Weighted cluster bounds for the Hubbard model on the distorted diamond chain at n = 1

Spin-½ electrons move on an infinite one-dimensional lattice with sites A, B and C in each cell. Each cell's bonds, with the far end's cell offset in brackets, are of two types:
  α (strong sides): A–B, C–A(1), with t = 1
  β (weak sides): A–C, B–A(1), with t = 0.5
Coordination numbers are 4 for A, and 2 for B and C.

  H = −Σ_bonds t T_ij + Σ_sites (U/2) q_i²,

with T_ij = Σ_σ (c†_iσ c_jσ + h.c.) and q_i = n_i − 1. Here U = 8. There is n = 1 electron per site, and e is the ground-state energy per site. How well do clusters of 2 to 7 sites, and stars, bound e from below?

Bounds are rounded outwards (lower ones down, upper ones up), and levels are rounded down unless marked “about”. Unless stated otherwise, gaps and percentages come from the printed numbers.

Single bonds. Sharing each site's terms equally among its bonds writes H as a sum of two-site operators h.
  α, 2 per cell (1 = A, 2 = B): h = −T_12 + q_1² + 2 q_2². Its covalent and even ionic singlets form [[0, −2], [−2, 3]]. With N = 0 to 4 electrons the lowest levels are 3, 1.5 − 0.5√5 ≥ 0.3819, −1, 1.5 − 0.5√5 ≥ 0.3819 and 3.
  β, 2 per cell (1 = A, 2 = C): h = −0.5 T_12 + q_1² + 2 q_2². Its covalent and even ionic singlets form [[0, −1], [−1, 3]]. The levels are 3, 1.5 − 0.5√2 ≥ 0.7928, 1.5 − 0.5√13 ≥ −0.3028, 1.5 − 0.5√2 ≥ 0.7928 and 3.
The minima add, so e ≥ [2 × (−1) + 2 × (−0.3028)]/3 ≥ −0.8686.

Stars. Give each site its own terms and half of each of its bonds. Its neighbours then enter through a single orbital 2, with hopping ½√(Σt²).
  A: Σt² = 2 × 1² + 2 × 0.5², so h = −√0.625 T_12 + 4 q_1², with lowest levels 4, 2 − 0.25√74 ≥ −0.1506, 2 − 0.5√26 ≥ −0.5496, 2 − 0.25√74 ≥ −0.1506 and 4 for N = 0 to 4.
  B and C: Σt² = 1² + 0.5², so h = −√0.3125 T_12 + 4 q_1², with lowest levels 4, 2 − 0.25√69 ≥ −0.0767, 2 − 0.5√21 ≥ −0.2913, 2 − 0.25√69 ≥ −0.0767 and 4 for N = 0 to 4.
So e ≥ [−0.5496 + 2 × (−0.2913)]/3 = −0.3774.

Upper bounds come from trial states. Uncorrelated sites, filled at random so as to minimize just the on-site terms, have energy 0. A Hartree–Fock state (local spins up to 0.48, a net spin of 0.17 per site) gives e ≤ −0.20377. Matrix-product states of bond dimension 16 and 40 give e ≤ −0.26170 and −0.26175, the last with Sᶻ = 1/2 per cell. A gap is the distance from a lower bound to −0.26175, relative to the energy 0.26175 gained over the uncorrelated sites.

Anderson's clusters. Averaging a ground state over the lattice's symmetries keeps its energy and gives equivalent terms equal means. The equivalent sites are B ~ C. So if a cluster operator h has the same total coefficient, for each type of term, as one cell of H, then 3e = ⟨h⟩, which is at least the lowest level λ of h over all sectors of particle number and Sᶻ. Particle–hole symmetry makes a chemical potential unnecessary. A cluster's means refer to the lowest state of h, or to a mixture if there are several. The table gives the lower bound on e when each total is shared equally, and when the shares are optimized. Sites are named by position, so B1 is site B of cell 1.
row | sites | shape | bonds | largest sector | equal weights | optimized | gap | seconds
(a) | A0 B0 C0 | path | 1α 1β | 9 | −0.60057 | −0.51442 | 97% | <0.1
(b) | A0 B0 A1 | path | 1α 1β | 9 | −0.51672 | −0.46614 | 78% | <0.1
(c) | A0 B0 C0 A1 | 4-ring | 2α 2β | 36 | −0.42323 | −0.42323 | 62% | <0.1
(d) | A0 B0 C0 A1 B1 | 4-ring, one dangling site | 3α 2β | 100 | −0.33567 | −0.29322 | 12% | 0.1
(e) | C0 A1 B1 C1 A2 B2 | 4-ring, two dangling sites | 4α 2β | 400 | −0.30291 | −0.28350 | 8.3% | 0.1
(f) | A0 B0 C0 A1 B1 C1 | 4-ring, two dangling sites | 3α 3β | 400 | −0.36554 | −0.27911 | 6.6% | 0.3
(g) | A0 B0 C0 A1 B1 C1 A2 | two 4-rings | 4α 4β | 1225 | −0.34494 | −0.27053 | 3.4% | 0.7
With equal weights (f) and (g) each lose to some smaller cluster. Optimized, (d) with 5 sites beats every equal-weight row.

Number the sites as listed, from 1. Row (a) has bonds α 12, β 13. Its optimized weights round to
  h = −2 T_12 − T_13 + 4 q_1² + 7.73 q_2² + 0.27 q_3².
With 0, 1, 2, … electrons the lowest levels are about 12.00, 3.38, −1.20, −1.543, −1.20, 3.38, 12.00. The proved minimum gives e ≥ −1.54326/3 = −0.51442.

Row (e) has bonds α 12 23 45 56, β 24 35. Its optimized weights round to
  h = −0.65(T_12 + T_56)/2 − 1.35(T_23 + T_45)/2 − (T_24 + T_35)/2 + 4(q_2² + q_5²)/2 + 0.38(q_1² + q_6²)/2 + 7.62(q_3² + q_4²)/2.
The levels are about 12.00, 7.61, 3.63, 1.43, −0.43, −0.65, −0.850, −0.65, −0.43, 1.43, 3.63, 7.61, 12.00. The proved minimum gives e ≥ −0.85050/3 = −0.28350.

Row (f) has bonds α 12 34 45, β 13 24 46. Its optimized weights round to
  h = −0.18 T_12 − 1.06 T_34 − 0.76 T_45 − 0.29 T_13 − 0.43 T_24 − 0.28 T_46 − 0.06 q_1² + 4.06 q_4² + 1.53 q_2² + 4.7 q_3² + 1.69 q_5² + 0.08 q_6².
The levels are about 12.00, 6.42, 2.42, 0.73, −0.75, −0.835, −0.837, −0.835, −0.75, 0.73, 2.42, 6.42, 12.00. The proved minimum gives e ≥ −0.83744/3 ≥ −0.27915. A separate certificate, not shown, has less rounded coefficients, and its own minimum over all particle numbers gives −0.27911.

Row (g) has bonds α 12 34 45 67, β 13 24 46 57. In its certificate, h is the sum over rows of the coefficient times the average of the operators.
operators | equal share | mean at equal shares (uncertified) | optimized coefficient, rounded
T_ij on α bonds, total −2:
  T_12, T_67 | 1/2 | 1.00 | −0.14
  T_34, T_45 | 1/2 | 0.74 | −1.86
T_ij on β bonds, total −1:
  T_13, T_57 | 1/2 | 0.17 | −0.37
  T_24, T_46 | 1/2 | 0.15 | −0.63
q_i² on A, total 4:
  q_1², q_7² | 2/3 | 0.07 | −0.04
  q_4² | 1/3 | 0.11 | 4.04
q_i² on B and C, total 8:
  q_2², q_6² | 1/2 | 0.07 | 1.07
  q_3², q_5² | 1/2 | 0.06 | 6.93
The levels are about 12.00, 6.87, 3.01, 0.29, −0.26, −0.797, −0.811, −0.812, −0.811, −0.797, −0.26, 0.29, 3.01, 6.87, 12.00. The proved minimum gives e ≥ −0.81166/3 ≥ −0.27056. A separate certificate with less rounded coefficients gives −0.27053. Equal weights let ⟨T_12⟩ exceed ⟨T_34⟩ by 0.26, and the optimum brings both to about 0.66.

Reweighting (g) gains 0.07441, or 89% of its gap at equal weights. By the unrounded bounds of separate runs, reweighting only q_i² gives 19% of that gain and only T_ij gives 11%.

The gap 0.00878 of (g) splits among the terms of H by the difference of their uncertified means:
term | coefficient per site | mean in the bound | in the best trial state | part of the gap
T_ij on α bonds | −2/3 | 0.65932 | 0.65194 | 0.0049
T_ij on β bonds | −1/3 | 0.21662 | 0.17381 | 0.0143
q_i² on A | 4/3 | 0.08811 | 0.08398 | −0.0055
q_i² on B and C | 8/3 | 0.04640 | 0.04456 | −0.0049

Result: −0.27053 ≤ e ≤ −0.26175, a gap of 3.4%. The lower bound comes from the separate certificate for row (g). The best mean-field energy found, −0.20377, is too high by 0.05798 to 0.06676.